Exactly solvable pieces for the mixed-spin (1/2, 1) Heisenberg model on a modulated honeycomb lattice, J = (1, 1/2, 2/3, 1/3)

Spins 1/2 (A and C sites) and 1 (B sites) sit on an infinite honeycomb lattice with a periodic pattern of couplings. Its 2D cell has eight sites (A1 to A4, B1, B2, C1, C2), and C2(1,0) is C2 shifted by (1,0) cells. Each cell's twelve bonds form four symmetry classes:
class 1, J₁ = 1: A1–B1, A2–B2, A3–B1, A4–B2 (making three-site paths)
class 2, J₂ = 1/2: A1–A2, A3–A4 (making dimers)
class 3, J₃ = 2/3: B1–C2(1,0), B2–C1(−1,0) (making dimers)
class 4, J₄ = 1/3: A1–C1, A2–C2(0,1), A3–C1(0,−1), A4–C2 (making three-site paths)
H = Σ J Sᵢ·Sⱼ counts each bond once, with ħ = 1. Bound the ground-state energy per site, e.

Decimal bounds are rounded outwards (lower ones down, upper ones up). Gaps and percentages come from the printed numbers.

Let cₖ be the mean of ⟨S·S⟩ over class k. The classes have 1/2, 1/4, 1/4 and 1/2 bonds per site, so e = (1/2)c₁ + (1/8)c₂ + (1/6)c₃ + (1/6)c₄. An operator inequality on a small piece, averaged over its symmetry copies, constrains c₁, c₂, c₃ and c₄ in any state. Minimizing e under such constraints gives a lower bound. A piece's sites are numbered as listed, and a sum of spins shares its letter with its quantum number.

Single bonds allow −1 ≤ c₁, c₃ ≤ 1/2 for spins 1/2 and 1 and −3/4 ≤ c₂, c₄ ≤ 1/4 for spins 1/2 and 1/2, so e ≥ −85/96, with the optimum c = (−1, −3/4, −1, −3/4).

Stars.
(a) On the two-arm star {A1, C1, B1}, K = S₂+S₃ and T = S₁+K give S₁·K = (1/2)T(T+1) − (1/2)K(K+1) − 3/8, with minimum −5/4 at (K, T) = (3/2, 1) (next −3/4 at (1/2, 0), then 1/4 at (1/2, 1)). Its bonds 1–3 (class 1) and 1–2 (class 4) give c₁ + c₄ ≥ −5/4, which the last optimum's −7/4 violates.
(b) On the three-arm star {A1, A2, C1, B1}, K = S₂+S₃+S₄ and T = S₁+K give S₁·K = (1/2)T(T+1) − (1/2)K(K+1) − 3/8, with minimum −3/2 at (K, T) = (2, 3/2) (next −1 at (1, 1/2), then 0 at (0, 1/2)). Its bonds 1–4 (class 1), 1–2 (class 2) and 1–3 (class 4) give c₁ + c₂ + c₄ ≥ −3/2, which the last optimum's −5/2 violates.
(c) On the three-arm star {B1, A1, A3, C2(1,0)}, K = S₂+S₃+S₄ and T = S₁+K give S₁·K = (1/2)T(T+1) − (1/2)K(K+1) − 1, with minimum −5/2 at (K, T) = (3/2, 1/2) (next −1 at (1/2, 1/2) and (3/2, 3/2), then 1/2 at (1/2, 3/2)). Its bonds 1–2, 1–3 (class 1) and 1–4 (class 3) give 2c₁ + c₃ ≥ −5/2, which the last optimum's −3 violates.
By (a), (b) and (c), e = (1/24)(c₁ + c₄) + (1/8)(c₁ + c₂ + c₄) + (1/6)(2c₁ + c₃) ≥ −5/96 − 3/16 − 5/12 = −21/32, now at c = (−7/8, −1/4, −3/4, −3/8).

Trial states give upper bounds.
Put A2, A4, B1 and C1 down and A1, A3, B2 and C2 up in every cell. Then 4 of 4, 2 of 2, 2 of 2 and 4 of 4 bonds are antiparallel, so c = (−1/2, −1/4, −1/2, −1/4) and e ≤ −13/32 = −0.40625.
On each antiparallel bond of class 1 or 3, with i up and j down, now apply exp(−2iθ SˣᵢSʸⱼ), and write s = sin θ, u = cos θ. These gates commute, and a partner of spin S shortens a site's mean spin by u^(2S). Summing 2S over a site's partners gives m = 2 (A1, A2, A3, A4, C1, C2) and 3 (B1, B2). With g = uᵐ⁻¹, a gated bond's ⟨S·S⟩ is multiplied by gᵢgⱼ + s(gᵢ + gⱼ), and any other's by u^(2S) for each partner that its ends don't share:
  c₁ = −(1/2)u³ − (1/2)su − (1/2)su²
  c₂ = −(1/4)u⁴
  c₃ = −(1/2)u³ − (1/2)su − (1/2)su²
  c₄ = −(1/4)u⁴
At s = 0.38, c ≈ (−0.7340, −0.1830, −0.7340, −0.1830) and e ≤ −0.5427.
Or isolate the two-arm stars {B1, A1, A3} and {B2, A2, A4}, repeated in every cell, and leave the other two spins unpolarized. Rotation-averaged ground states make all other bonds vanish. On {B1, A1, A3}, K = S₂+S₃ and T = S₁+K give S₁·K = (1/2)T(T+1) − (1/2)K(K+1) − 1, with minimum −2 at (K, T) = (1, 0). So e ≤ (−2 × 2)/8 = −1/2 = −0.5.

Each row keeps the pieces above it, except in the last column. Gaps run from the exact fractions above to the −0.5427 of the gated state, relative to its magnitude.
pieces added | inequalities kept for these pieces (the strongest for each left side) | e ≥ | gap | e ≥ from these and single bonds
single bonds | 8 | −0.8855 | 63% | −0.8855
stars | 10 | −0.6563 | 21% | −0.6563
Of the inequalities kept in all rows together, seven aren't printed above, as no bound in the table needs them.

So −0.6563 ≤ e ≤ −0.5427. The gated state leaves slack 0.3330 in (a), 0.4000 in (b) and 0.2980 in (c). Multiplied by 1/24, 1/8 and 1/6, that is 12%, 44% and 44% of the gap of 0.1136. With e ≤ −0.5427, the inequalities above force c₁ ≤ −0.419; c₃ ≤ 0.182.

Varying J₄ alone also uses:
  c₁ + c₂ ≥ −5/4, from equal weights on the two-arm star {A1, A2, B1}
  2c₄ ≥ −1, from equal weights on the two-arm star {C1, A1, A3(0,1)}
  c₃ + 2c₄ ≥ −3/2, from equal weights on the three-arm star {C1, A1, A3(0,1), B2(1,0)}
The bound is then a broken line:
J₄ | optimal c | e ≥
0 to 1/3 | (−1, −1/4, −1/2, −1/4) | −59/96 − (1/8)J₄
1/3 to 5/3 | (−7/8, −1/4, −3/4, −3/8) | −19/32 − (3/16)J₄
5/3 to 2 | (−3/4, −1/4, −1/2, −1/2) | −47/96 − (1/4)J₄